A parabolic quantum dot with Rashba coupling in a magnetic field

An electron in the continuum plane has H = ½π² + 1.125r² + 1.5(σ_xπ_y − σ_yπ_x) + ½σ_z, with π = p + 2(−y, x) for a field B = 4, Pauli matrices σ and ħ = m = e = 1. Enclose E, the lowest level with J = L_z + σ_z/2 = −5/2.

Bounds, including intermediate ones, are rounded outwards (lower ones down, upper ones up). Relative gaps and percentages come from the printed numbers.

The Fock–Darwin frequencies are Ω = √(2.25 + 4) = 2.5 and Ω ± B/2 = 4.5 and 0.5. With n₊ and n₋ circular quanta, L_z = n₊ − n₋ and the energy is 2.5 + 4.5n₊ + ½n₋ + ½σ_z. The coupling raises n₊ while turning ↑ to ↓, with the squared element (1.5·4.5)²(n₊ + 1)/2.5 = 18.225(n₊ + 1), and raises n₋ while turning ↓ to ↑, with 0.225(n₋ + 1). The sector is a chain with energies aᵢ and bonds bᵢ from i to i + 1:
i | n₊, n₋, spin | aᵢ | bᵢ²
0 | 0, 2, ↓ | 3 | 0.675
1 | 0, 3, ↑ | 4.5 | 18.225
2 | 1, 3, ↓ | 8 | 0.9
3 | 1, 4, ↑ | 9.5 | 36.45
4 | 2, 4, ↓ | 13 | 1.125
5 | 2, 5, ↑ | 14.5 | 54.675
6 | 3, 5, ↓ | 18 | 1.35
7 | 3, 6, ↑ | 19.5 | 72.9
8 | 4, 6, ↓ | 23 | 1.575
9 | 4, 7, ↑ | 24.5 | 91.125

Read as a gauge field, the coupling costs 2.25, and the diamagnetic inequality gives H ≥ 1.5 − 2.25 − 0.5 = −1.25. Completing a square on each mode instead leaves 2.5 + 0.5 − 4.05 for ↑ and 2.5 − 0.5 − 0.45 for ↓, so H ≥ −1.05.

Cutting the chain gives upper bounds. For lower bounds, Cauchy–Schwarz trades each bond b of the tail for shifts −w and −b²/w of its two sites. If the tail then stays above ε, there are at most as many levels below ε as negative pivots dᵢ = aᵢ − ε − bᵢ²/dᵢ₊₁.

Keep 4 sites, with w alternating between 3.7 and 0.12 from b₃ on. Site 4 becomes 13 − 0.12 − 36.45/3.7 ≥ 3.028, and site 5 becomes 14.5 − 3.7 − 1.125/0.12 ≥ 1.425. Every two sites these rise by 0.074 and 3.1. At ε = 1.299:
  d₃ = 8.201 − 3.7 ≈ 4.50
  d₂ = 6.701 − 0.9/4.50 ≈ 6.501
  d₁ = 3.201 − 18.225/6.501 ≈ 0.3976
  d₀ = 1.701 − 0.675/0.3976 ≈ 0.0033
With no negative pivots, E ≥ 1.299. The plain cut at ε = 1.323 has
  d₃ = 8.177
  d₂ = 6.677 − 0.9/8.177 ≈ 6.56694
  d₁ = 3.177 − 18.225/6.56694 ≈ 0.40173
  d₀ = 1.677 − 0.675/0.40173 ≈ −0.0032
With one negative pivot, E ≤ 1.323.

Keep 8 sites, with w alternating between 3.7 and 0.081 from b₇ on. Site 8 becomes 23 − 0.081 − 72.9/3.7 ≥ 3.21629729, and site 9 becomes 24.5 − 3.7 − 1.575/0.081 ≥ 1.35555555. Every two sites these rise by 0.074 and 2.2. At ε = 1.30506507:
  d₇ = 18.19493493 − 3.7 ≈ 14.494935
  d₆ = 16.69493493 − 1.35/14.494935 ≈ 16.60179895
  d₅ = 13.19493493 − 54.675/16.60179895 ≈ 9.90161713
  d₄ = 11.69493493 − 1.125/9.90161713 ≈ 11.581317125
  d₃ = 8.19493493 − 36.45/11.581317125 ≈ 5.047624516
  d₂ = 6.69493493 − 0.9/5.047624516 ≈ 6.5166332364
  d₁ = 3.19493493 − 18.225/6.5166332364 ≈ 0.3982453913
  d₀ = 1.69493493 − 0.675/0.3982453913 ≈ 0.000000061
With no negative pivots, E ≥ 1.30506507. The plain cut at ε = 1.30506519 has
  d₇ = 18.19493481
  d₆ = 16.69493481 − 1.35/18.195 ≈ 16.62074
  d₅ = 13.19493481 − 54.675/16.62074 ≈ 9.90537
  d₄ = 11.69493481 − 1.125/9.90537 ≈ 11.58136005
  d₃ = 8.19493481 − 36.45/11.58136005 ≈ 5.04763606
  d₂ = 6.69493481 − 0.9/5.04763606 ≈ 6.5166335242
  d₁ = 3.19493481 − 18.225/6.5166335242 ≈ 0.3982453948
  d₀ = 1.69493481 − 0.675/0.3982453948 ≈ −0.000000044
With one negative pivot, E ≤ 1.30506519.

In exact arithmetic, with gaps relative to the oscillator energy 2.5:
sites | first w | lower | upper | relative gap | seconds
1 | 2.5 | 0.4 | 3.1 | 1.1 | 0.03
2 | 3.7 | 0.5 | 2.7 | 0.88 | 0.04
3 | 0.2 | 1.299 | 1.351 | 0.021 | 0.04
4 | 3.7 | 1.299 | 1.323 | 0.0096 | 0.04
5 | 0.12 | 1.30504 | 1.30534 | 1.2e-4 | 0.04
6 | 3.7 | 1.305053 | 1.305135 | 3.3e-5 | 0.04
8 | 3.7 | 1.30506507 | 1.30506519 | 4.8e-8 | 0.04

The eigenstate's weights on sites 0 to 7 are about 0.1396, 0.5940, 0.2549, 0.0090, 0.0024, 2.8e-5, 5.6e-6 and 3.4e-8 (uncertified). They give ⟨σ_z⟩ ≈ 0.206. Second-order perturbation theory from site 0 gives 3 − 0.675/1.5 ≈ 2.550, which is above the best upper bound by 50% of 2.5.

The lowest level at six values of J:
J | without the coupling | lower | upper
3/2 | 7.5 | 2.94889 | 2.94890
1/2 | 3 | 0.12113 | 0.12114
−1/2 | 2 | 0.50335 | 0.50336
−3/2 | 2.5 | 0.89933 | 0.89934
−5/2 | 3 | 1.30506 | 1.30507
−7/2 | 3.5 | 1.71817 | 1.71818
Of these, J = 1/2 is the lowest.